A renormalized lower bound for the spin-1 XXZ chain with a Dzyaloshinskii–Moriya term and biquadratic exchange

Each site n ∈ ℤ has a spin Sₙ of length 1 (ħ = 1), and

H = Σₙ [SˣₙSˣₙ₊₁ + SʸₙSʸₙ₊₁ + 1.5 SᶻₙSᶻₙ₊₁ + SᶻₙSˣₙ₊₁ − SˣₙSᶻₙ₊₁ + 0.5 (Sₙ·Sₙ₊₁)²].

Bound the ground-state energy per site, e, by consistent marginals that a matrix-product tensor compresses.

Bounds are rounded outwards (lower ones down, upper ones up). Gaps come from the printed numbers.

Take the matrix-product state with A(+) = [[−1, −1], [9, 5]], A(0) = [[−5, −4], [−4, 5]] and A(−) = [[5, −9], [1, −1]]. On the entries 11, 12, 22 of a symmetric M, its transfer map M → ΣAMAᵀ is [[51, −48, 98], [16, −37, −16], [98, 48, 51]], with leading eigenvalue 149. Contracting with the fixed point [[0.500, 0], [0, 0.500]] (shown rounded) on both sides gives ⟨SˣₙSˣₙ₊₁ + SʸₙSʸₙ₊₁⟩ = −0.6792, ⟨SᶻₙSᶻₙ₊₁⟩ = −0.3784, ⟨SᶻₙSˣₙ₊₁ − SˣₙSᶻₙ₊₁⟩ = −0.6523 and ⟨(Sₙ·Sₙ₊₁)²⟩ = 1.8688, so e ≤ −0.964. Bond dimension χ = 48 gives e ≤ −1.075. The best product state found has −0.743, which puts the correlation energy at about 0.332. Gaps to −1.075, in brackets below, are fractions of that.

Minimizing the energy over density matrices of a window whose left and right marginals agree gives e ≥ −1.520 on 2 sites (134%), −1.281 on 3 (62%), −1.157 on 4 (25%) and −1.127 on 5 (16%), the last in 13 s.

Beyond four sites, keep only ω = (1⊗W⊗1)ρ(1⊗W⊗1)ᵀ, of side 9χ², where W sends the inner spins to the product of their matrices: ++ → [[−8, −4], [36, 16]], +0 → [[9, −1], [−65, −11]], +− → [[−6, 10], [50, −86]], 0+ → [[−31, −15], [49, 29]], 00 → [[41, 0], [0, 41]], 0− → [[−29, 49], [−15, 31]], −+ → [[−86, −50], [−10, −6]], −0 → [[11, −65], [−1, −9]], −− → [[16, −36], [4, −8]], and so on. If R and L multiply in one more spin's matrix on the right and on the left, the next length's ω′ ⪰ 0 has tr_right ω′ = (1⊗R)ω(1⊗R)ᵀ and tr_left ω′ = (L⊗1)ω(L⊗1)ᵀ. The true state meets all these conditions whatever the tensor, so each entry below is a lower bound on e. A column ends when it stalls, closes the gap or grows costly.

sites | side of ρ | the tensor above | a χ = 3 tensor with energy −1.005
6 | 729 | −1.116 (12%), 0.4 s | −1.112 (11%), 3 s
8 | 6561 | −1.106 (9.3%), 0.5 s | −1.097 (6.6%), 6 s
12 | 3¹² | −1.103 (8.4%), 0.8 s | −1.089 (4.2%), 12 s
16 | 3¹⁶ | −1.103 (8.4%), 1 s | −1.087 (3.6%), 18 s
24 | 3²⁴ | not run | −1.086 (3.3%), 37 s

Compression leaves a gap of 0.011 at best in this table, 4.7 times smaller than the 0.052 of five full sites. A random χ = 2 tensor gives −1.129 (16%) on 12 sites. Altogether −1.086 ≤ e ≤ −1.075. The lower bound comes from the table's entry for 24 sites and χ = 3, and the upper from the state with χ = 48, by separate certificates that are not printed.

uncertified mean | optimum on 24 sites, χ = 3 | a trial state of large χ
SˣₙSˣₙ₊₁ + SʸₙSʸₙ₊₁ | −0.5770 | −0.5747
SᶻₙSᶻₙ₊₁ | −0.3523 | −0.3548
SᶻₙSˣₙ₊₁ − SˣₙSᶻₙ₊₁ | −0.8161 | −0.8114
(Sₙ·Sₙ₊₁)² | 1.6715 | 1.6861